A pseudospin-9/2 Bose gas with collision energies 0, 0, 6, 6, 7: bounds for all particle numbers

N bosons share the 10 states of a pseudospin f = 9/2, such as the lowest Landau level of a sphere with 9 vortices. With n_F the number of pairs of total spin F = 1, 3, 5, 7, 9,
H = 6 n₅ + 6 n₇ + 7 n₉.
Bound the ground-state energy E_N for every N, and the energy per pair e = lim 2E_N/N².

Bounds are rounded outwards (lower ones down, upper ones up). Pair fractions are rounded to sum to 1.

The energy per pair is linear in the fractions x_F of pairs with each F, and any condensate bounds it from above. In one Zeeman state the x_F are squared Clebsch–Gordan coefficients, and the energies are about 7 for |9/2⟩, 6.529 for |7/2⟩, 6.424 for |5/2⟩, 4.981 for |3/2⟩ and 4.615 for |1/2⟩. The lowest has x = (5/33, 20/143, 2/13, 1400/7293, 882/2431). Among all superpositions of two Zeeman states, the following have the two lowest interior minima. The state √p |9/2⟩ + √(1 − p) |−9/2⟩ has 7 p² + 7 (1 − p)² + (14281/12155) p(1 − p), which is 184451/48620 ≤ 3.794 at p = 1/2. The state √p |3/2⟩ + √(1 − p) |−1/2⟩ has at most 4.9815 p² + 4.6146 (1 − p)² + (1648/221) p(1 − p), which is at most 4.248 at p = 0.414. A search over all 10 amplitudes finds nothing below the best of these, so e ≤ 3.794, with x ≈ (0.245, 0.206, 0.046, 0.003, 0.500).

For k = 1, …, 9, the rank-k multipole's square, N + 2 Σ R_k(F) n_F with the 6j symbol R_k(F) = 10{9/2 9/2 F; 9/2 9/2 k}, isn't negative. So G_k = Σ R_k(F) x_F ≥ −1/(N − 1), which tends to 0. Minimizing over the x_F under such conditions bounds e from below. Start from e ≥ 0 at x₁ = 1, and each time impose the violated one that gains most. Only the closest runners-up are named, and bounds come from the unrounded minima.
1. G₁ = (−95 x₁ − 75 x₃ − 39 x₅ + 13 x₇ + 81 x₉)/99 is −95/99 there. Imposing G₁ ≥ 0 gives e ≥ 3.365, at x₃ = 27/52 and x₉ = 25/52. In its place, G₃ (which was −0.76) would give no gain, G₅ (which was −0.39) would give no gain and G₈ (which was −0.45) would give no gain.
2. G₇ = (5746 x₁ − 11424 x₃ + 19176 x₅ + 4603 x₇ + 81 x₉)/43758 is −0.135 there. Imposing G₇ ≥ 0 gives e ≥ 3.649, at x₁ ≈ 0.316, x₃ ≈ 0.163 and x₉ ≈ 0.521. In its place, G₆ (which was −0.092) would give 3.592 and G₄ (which was −0.15) would give 3.490.
3. G₈ = (−2210 x₁ + 2380 x₃ + 1156 x₅ + 103 x₇ + x₉)/4862 is −0.064 there. Imposing G₈ ≥ 0 gives e ≥ 3.790, at x₁ ≈ 0.2461, x₃ ≈ 0.2057, x₅ ≈ 0.0467 and x₉ ≈ 0.5015. In its place, G₃ (which was −0.071) would give 3.789.
4. G₅ = (−338 x₁ + 387 x₃ − 339 x₅ + 376 x₇ + 36 x₉)/858 is −0.00158 there. Imposing G₅ ≥ 0 gives e ≥ 3.793, at x₁ ≈ 0.245653, x₃ ≈ 0.205444, x₅ ≈ 0.045965, x₇ ≈ 0.002942 and x₉ ≈ 0.499996.
5. G₃ = (−4550 x₁ + 555 x₃ + 2709 x₅ − 1568 x₇ + 1764 x₉)/6006 is −0.000300 there. Imposing G₃ ≥ 0 gives e ≥ 3.793, at x₁ ≈ 0.245, x₃ ≈ 0.206, x₅ ≈ 0.046, x₇ ≈ 0.003 and x₉ ≈ 0.500.
All 9 now hold. As Σ x_F = 1,
6 x₅ + 6 x₇ + 7 x₉ = 184451/48620 + (75183/22100) G₁ + (1317/143) G₇ + (10703/4420) G₅ + (19369/18700) G₃,
so for every N, (184451/48620) N(N − 1) − (14205/884) N ≤ 2E_N ≤ (184451/48620) N(N − 1).

The two sides meet: e = 184451/48620, against a mean of 289/55 over all pair states. So the condensate √(1/2) |9/2⟩ + √(1/2) |−9/2⟩ is a global minimum, and any other also has G₁ = G₃ = G₅ = G₇ = 0. Unrounded, the best condensate has, for k ≤ 8, G₁ = 0, G₂ ≈ 0.55, G₃ = 0, G₄ ≈ 0.13, G₅ = 0, G₆ ≈ 0.010, G₇ = 0, G₈ ≈ 0.00021.

At finite N, the bounds on E_N are:
N | ≥ (same certificate) | ≥ (linear program at this N) | ≤ (diagonalization) | ≤ (condensate)
5 | −2.3 | 22.5 | 28.6 | 38.0
6 | 8.6 | 37.3 | 43.2 | 57.0
8 | 41.9 | 77.7 | 87.5 | 106.3
9 | 64.2 | 103.4 | 117.7 | 136.6
12 | 153.9 | 203.6 | 222.0 | 250.4